First hole band in a continuum model of twisted bilayer MoTe₂ at 3°

Take a moiré period of 6.7 nm and a mass of 0.6 mₑ, rounded so that a wave p = (h, j), in reciprocal vectors 60° apart, costs 74|p|² = 74(h² + hj + j²) meV. Summing over g = (1, 0), (−1, 1), (0, −1), and with illustrative couplings, one valley's holes see −16 Σ cos(g·r + 75°) in layer 1 and −16 Σ cos(g·r − 75°) in layer 2. Tunnelling out of layer 2 multiplies by −9 Σ exp(iq·r), over q = (−1/3, −1/3), (2/3, −1/3), (−1/3, 2/3). Bloch vector k has p = k + G + K in layer 1 and k + G − K in layer 2, with K = (1/3, 1/3). G is any reciprocal vector. With bands E₁(k) ≤ E₂(k) ≤ …, bound the first one's width W and the gap Δ = min E₂ − max E₁, and test whether the band is topological.

Bounds not marked as approximate are rounded outwards (lower ones down, upper ones up), scaled squared distances up and margins down. Percentages and bounds on W and Δ come from the printed numbers.

The potential is at least −34 and the tunnelling at most 27 in norm, so H ≥ 74|p|² − 61. Using that on the waves beyond a cutoff, in the Schur complement, gives a lower matrix to set against Ritz's. At Γ and ±K, combine each wave with its turns by 120°, which takes (1, 0) to (−1, 1), and by 240°, weighted by 1, ωᵐ and ω²ᵐ, with ω = exp(2πi/3). H conserves this rotation index m, and the waves with |p|² ≤ 1/3 give these small matrices:

k | m | layer: diagonal entry | size of coupling | lowest level ≤ | with more waves
Γ | 0 | 1: 74/3 − 16 cos 75° ≈ 20.53; 2: 74/3 − 16 cos 75° ≈ 20.53 | 18 | 2.6 | [0.1, 0.2]
Γ | 1 | 1: 74/3 − 16 cos 195° ≈ 40.12; 2: 74/3 − 16 cos 195° ≈ 40.12 | 9 | 31.2 | [22.6, 22.7]
Γ | 2 | 1: 74/3 − 16 cos 315° ≈ 13.35; 2: 74/3 − 16 cos 315° ≈ 13.35 | 9 | 4.4 | [3.5, 3.6]
K | 0 | 1: 74/3 − 16 cos 75° ≈ 20.526; 2: 0 | 9√3 | −8.4 | [−12.5, −12.4]
K | 1 | 1: 74/3 − 16 cos 315° ≈ 13.35 | – | 13.4 | [9.0, 9.1]
K | 2 | 1: 74/3 − 16 cos 195° ≈ 40.12 | – | 40.2 | [30.1, 30.2]

Inversion with the layers swapped gives −K the levels of K, with the same m. In the whole zone |k| ≤ 1/√3, and one lower matrix serves for all levels below 11 if the omitted waves lie higher:

waves | omitted waves at least | upper − lower for E₁ and E₂ at the corners
24 | 74(√(13/3) − 1/√3)² − 61 ≈ 106 | up to about 0.48
42 | 74(√(19/3) − 1/√3)² − 61 ≈ 217 | up to about 0.0070

The symmetry k → −k, the rotations and a mirror with complex conjugation leave 1/12 of the zone, a triangle with corners Γ = (0, 0), M = (1/2, 0) and K = (1/3, 1/3). Cut it into cells, and let μ ≤ E₁ be the lower matrix's least eigenvalue. For any point c, μ − 74|k − c|² is concave in k, so its least value at the corners bounds the whole cell. With rounded entries, four triangles give E₁ ≥ −13.0:

corners | μ there | c | 74 × squared distance to c | least difference
Γ, M, (1/6, 1/6) | 0.1, −11.1, −8.8 | (0.4, 0.01) | 12.2, 0.7, 3.2 | −12.1
(1/6, 1/6), (1/3, 1/12), K | −8.8, −10.4, −12.5 | (0.33, 0.27) | 4.1, 2.6, 0.4 | −13.0
(1/3, 1/12), (5/12, 1/6), K | −10.4, −11.8, −12.5 | (0.33, 0.27) | 2.6, 0.7, 0.4 | −13.0
(1/3, 1/12), M, (5/12, 1/6) | −10.4, −11.1, −11.8 | (0.44, 0.12) | 1.3, 0.8, 0.2 | −12.0

From above, freeze each cell's lowest state at its centre. Its energy is convex in k, so the corners prove E₁ ≤ 2.2:

corners | frozen state's energy there
Γ, (1/4, 0), (1/12, 1/12) | 2.2, −6.6, −3.7
(1/12, 1/12), (1/4, 0), (1/6, 1/6) | −3.8, −6.6, −8.2
(1/6, 1/6), M, K | −7.8, −8.9, −11.2
(1/4, 0), M, (1/6, 1/6) | −7.0, −10.1, −7.3

E₂ is bounded from below like E₁, after adding to the lower matrix a large multiple of the projector on the centre's lowest state, which has rank one. Conversely, E₁ ≤ −12.438 at K, E₁ ≥ 0.144 at Γ and E₂ ≤ 3.567 at Γ, so Δ ≤ 3.423 and W ≥ 12.582. The slack is the distance to that, as a share of it. Now bisect the worst cell repeatedly, each half keeping its parent's bound if that is better. Here the corner values and distances aren't rounded.

triangles, at most | min E₁ ≥ | max E₁ ≤ | min E₂ ≥ | W ≤ | slack | time
4 | −12.8 | 2.2 | 2.4 | 15.0 | 19% | 0.1 s
16 | −12.444 | 0.148 | 3.557 | 12.592 | 0.079% | 0.5 s

So 12.582 ≤ W ≤ 12.592 and 3.409 ≤ Δ ≤ 3.423 meV. The band is isolated, with Δ/W ≥ 0.27, and has m = 0, 0 and 0 at Γ, K and −K. Up to sign, their sum is the Chern number modulo 3, so that is a multiple of 3, perhaps zero.

As the phase varies from its 75°, these are the lowest state's m and the least margin by which it lies below the next:

phase | Γ | K | −K
10° | 0, by 32 | 0, by 38 | 0, by 38
40° | 0, by 22 | 0, by 35 | 0, by 35
70° | 0, by 6.1 | 0, by 23 | 0, by 23
100° | 2, by 8.9 | 0, by 15 | 0, by 15
130° | 2, by 11 | 0, by 13 | 0, by 13
160° | 2, by 9.1 | 0, by 16 | 0, by 16

So bands 1 and 2 touch at Γ between 70 and 100°.